Adsorbed layer on the triangular lattice, with V₁, V₂, V₃ and W

The infinite triangular lattice consists of the integer points (x, y), with metric R² = x² + xy + y². Each site has an occupation n = 0 or 1, and H = Σ V nᵢnⱼ + Σ W nᵢnⱼnₖ, counting each pair once, with couplings labelled by symmetry class. The particles model adatoms on the fcc hollow sites of a (111) face, ignoring any lower symmetry of the substrate. W acts on every image of the equilateral triangle (0,0), (1,0), (0,1) (2 per site).

class | R² | example | pairs per site
1 | 1 | (0,0) to (1,0) | 3
2 | 3 | (0,0) to (1,1) | 3
3 | 4 | (0,0) to (2,0) | 3

Bound the least energy per site E₀ at each coverage θ from 0 to 1/2, for (V₁, V₂, V₃, W) = (5, 2, 1, 2) and (12, 7, 1, −4).

With spatial averages θ = ⟨n⟩, P = ⟨nᵢnⱼ⟩ and T = ⟨nᵢnⱼnₖ⟩, the energy per site is E = 3V₁P₁ + 3V₂P₂ + 3V₃P₃ + 2WT. An inequality that holds in every state of a small cluster can be averaged over all the cluster's symmetry images. That makes it a linear constraint on these moments in any configuration, periodic or not. Below, a, b, c, … are the values on a cluster's sites, in order, and brackets give the classes of their pairs. Coexisting domains of two structures attain the chord between their points (θ, E). Kanamori's method proves a chord to be E₀ by writing E minus the chord as a sum of nonnegative terms.

For (5, 2, 1, 2), E = 15P₁ + 6P₂ + 3P₃ + 4T. A search of periodic cells suggests these structures, with moments (θ, P₁, P₂, P₃, T):
I: the empty lattice; (0, 0, 0, 0, 0); E = 0
II: particles only where 2x − y ≡ 0 mod 7 (7-site √7×√7 cell); (1/7, 0, 0, 0, 0); E = 0
III: particles only at (0,0), with periods (2,0), (0,2) (4-site 2×2 cell); (1/4, 0, 0, 1/4, 0); E = 3/4
IV: particles only where 2x − y ≡ 0, 1 mod 7 (7-site √7×√7 cell); (2/7, 1/21, 1/21, 1/21, 0); E = 8/7
V: particles only at (0,0), (3,0), (1,1), (1,2), (3,2), (2,3), with periods (4,0), (0,4) (16-site 4×4 cell); (3/8, 1/16, 3/16, 1/8, 0); E = 39/16
VI: particles only where 2x − y ≡ 0, 2, 4 mod 7 (7-site √7×√7 cell); (3/7, 1/7, 1/7, 1/7, 0); E = 24/7
VII: particles only where y ≡ 0 mod 2 (2-site cell); (1/2, 1/6, 1/6, 1/2, 0); E = 5

Chord I–II is exact, as E = 15P₁ + 6P₂ + 3P₃ + 4T ≥ 0.
On the centred hexagon a (1,0), b (2,0), c (0,1), d (1,1), e (2,1), f (0,2), g (1,2) [ab, ac, ad, bd, be, cd, cf, de, df, dg, eg, fg in class 1; ae, af, bc, bg, cg, ef in 2; ag, bf, ce in 3], the integer N = a+b+c+d+e+f+g has ⟨N⟩ = 7θ and ⟨N²⟩ = 7θ + 24P₁ + 12P₂ + 6P₃, so (N−1)(N−2) ≥ 0 gives L₁ = 1 − 7θ + 12P₁ + 6P₂ + 3P₃ ≥ 0.
Chord II–III is exact, as E − (7θ − 1) = L₁ + 3P₁ + 4T ≥ 0.
On the sites of L₁, N = a+b+c+2d+e+f+g has ⟨N⟩ = 8θ and ⟨N²⟩ = 10θ + 36P₁ + 12P₂ + 6P₃, so (N−2)(N−3) ≥ 0 gives L₂ = 1 − 5θ + 6P₁ + 2P₂ + P₃ ≥ 0.
Chord III–IV is exact, as E − (11θ − 2) = (1/2)L₁ + (3/2)L₂ + 4T ≥ 0.
On the sites of L₁, N = a+b+c+d+e+f+g has ⟨N⟩ = 7θ and ⟨N²⟩ = 7θ + 24P₁ + 12P₂ + 6P₃, so (N−2)(N−3) ≥ 0 gives L₃ = 3 − 14θ + 12P₁ + 6P₂ + 3P₃ ≥ 0.
Chord IV–V is exact, as E − ((29/2)θ − 3) = (3/2)L₂ + (1/2)L₃ + 4T ≥ 0.
On the sites of L₁, N = a+b+c+2d+e+f+g has ⟨N⟩ = 8θ and ⟨N²⟩ = 10θ + 36P₁ + 12P₂ + 6P₃, so (N−3)(N−4) ≥ 0 gives L₄ = 6 − 23θ + 18P₁ + 6P₂ + 3P₃ ≥ 0.
Chord V–VI is exact, as E − ((37/2)θ − 9/2) = (1/2)L₃ + (1/2)L₄ + 4T ≥ 0.
On the sites of L₁, N = a+b+c+d+e+f+g has ⟨N⟩ = 7θ and ⟨N²⟩ = 7θ + 24P₁ + 12P₂ + 6P₃, so (N−3)(N−4) ≥ 0 gives L₅ = 2 − 7θ + 4P₁ + 2P₂ + P₃ ≥ 0.
Chord VI–VII is exact, as E − (22θ − 6) = (1/2)L₄ + (3/2)L₅ + 4T ≥ 0.

So at chemical potential μ the ground state has θ = 1/7 for 0 < μ < 7, θ = 1/4 for 7 < μ < 11, θ = 2/7 for 11 < μ < 29/2, θ = 3/8 for 29/2 < μ < 37/2 and θ = 3/7 for 37/2 < μ < 22. A linear program at fixed θ also bounds E₀, starting from the range that the one-site moment leaves each term alone (Fréchet's inequalities). The table gives its bound at the θ of II, III, IV, V, VI and VII as larger clusters are admitted, and the worst gap there, relative to the 3/2 by which VII beats a random arrangement with the same θ, which has E = 13/2.

θ | 1/7 | 1/4 | 2/7 | 3/8 | 3/7 | 1/2 | gap
each term alone (Fréchet) | 0 | 0 | 0 | 0 | 0 | 0 | 333%
plus L on ≤ 7 sites | 0 | 3/4 | 8/7 | 39/16 | 24/7 | 5 | 0

For (12, 7, 1, −4), E = 36P₁ + 21P₂ + 3P₃ − 8T. The candidates are:
I: θ = 0, E = 0
II: θ = 1/7, E = 0
III: θ = 1/4, E = 3/4
VIII: particles only where 5x − y ≡ 0, 1, 3, 4, 6, 13 mod 15 (15-site cell); (2/5, 2/15, 1/15, 1/5, 1/15); E = 94/15
IX: particles only at (3,−1), (−1,0), (0,0), (2,0), (−1,1), (1,1), (0,2), (2,2), (−1,3), (1,3), (2,3), with periods (5,0), (0,5) (25-site 5×5 cell); (11/25, 11/75, 8/75, 7/25, 1/25); E = 201/25
VII: θ = 1/2, E = 11

On the equilateral triangle a (0,0), b (1,0), c (0,1) [all pairs in class 1; abc in T], ⟨ab(1−c) + ac(1−b) + bc(1−a)⟩ = 3P₁ − 3T, so L₆ = P₁ − T ≥ 0.
Chord I–II is exact, as E = 8L₆ + 28P₁ + 21P₂ + 3P₃ ≥ 0.
Chord II–III is exact, as E − (7θ − 1) = L₁ + 8L₆ + 16P₁ + 15P₂ ≥ 0.
On the centred triangle a (1,−1), b (−1,0), c (0,0), d (0,1) [ac, bc, cd in 1; ab, ad, bd in 2], N = a+b+c+d has ⟨N⟩ = 4θ and ⟨N²⟩ = 4θ + 6P₁ + 6P₂, so (N−1)(N−2) ≥ 0 gives L₇ = 1 − 4θ + 3P₁ + 3P₂ ≥ 0.
On the rhombus a (0,0), b (1,0), c (0,1), d (1,1) [ab, ac, bc, bd, cd in 1; ad in 2; abc, bcd in T], L₈ = ⟨abd + acd(1−b) + (1−a)(1−b)(1−c)(1−d)⟩ = 1 − 4θ + 5P₁ + P₂ − 2T ≥ 0.
On the sites of L₈, L₉ = ⟨abd(1−c) + acd(1−b) + bc(1−a)(1−d) + (1−a)(1−b)(1−c)(1−d)⟩ = 1 − 4θ + 6P₁ + P₂ − 4T ≥ 0.
On the centred hexagon a (1,0), b (2,0), c (0,1), d (1,1), e (2,1), f (0,2), g (1,2), add these lines, whose means follow the arrows:
  −2(a + b + c + e + f + g) − 3d → −15θ
  2(ad + bd + cd + de + df + dg) + ab + ac + be + cf + eg + fg → 18P₁
  ae + af + bc + bg + cg + ef → 6P₂
  ag + bf + ce → 3P₃
  −(abd + acd + bde + cdf + deg + dfg) → −6T
Over 2⁷ states the least sum is −3, so L₁₀ = 1 − 5θ + 6P₁ + 2P₂ + P₃ − 2T ≥ 0.
Chord III–VIII is exact, as E − ((331/9)θ − 76/9) = (43/9)L₇ + (1/3)L₈ + (1/3)L₉ + 3L₁₀ ≥ 0.
On (2,0), (0,1), (1,2) [all pairs in class 2], (a+b+c−1)(a+b+c−2) ≥ 0 gives L₁₁ = 1 − 3θ + 3P₂ ≥ 0.
Chord VIII–IX is not proved: E − ((133/3)θ − 242/21) = (5/7)L₃ + (6/7)L₅ + (4/3)L₇ + 4L₈ + (7/3)L₁₁ ≥ 0 falls 2/35 short, at moments (3/7, 1/7, 2/21, 5/21, 1/21) for which no structure was found.
Chord IX–VII is exact, as E − ((148/3)θ − 41/3) = 3L₅ + (4/3)L₇ + 4L₈ + (7/3)L₁₁ ≥ 0.
So θ = 1/7 for 0 < μ < 7 and θ = 1/4 for 7 < μ < 331/9. This leaves out the structures next to an unproved chord. At θ = 1/2 the linear program's bound, with Fréchet's inequalities always kept, drops from 11 to 131/12 without L₅, 32/3 without L₈ and 21/2 without L₁₁. No other single L matters there.

The searches whose results were kept took 0.3 s, with candidate clusters and inequalities already listed.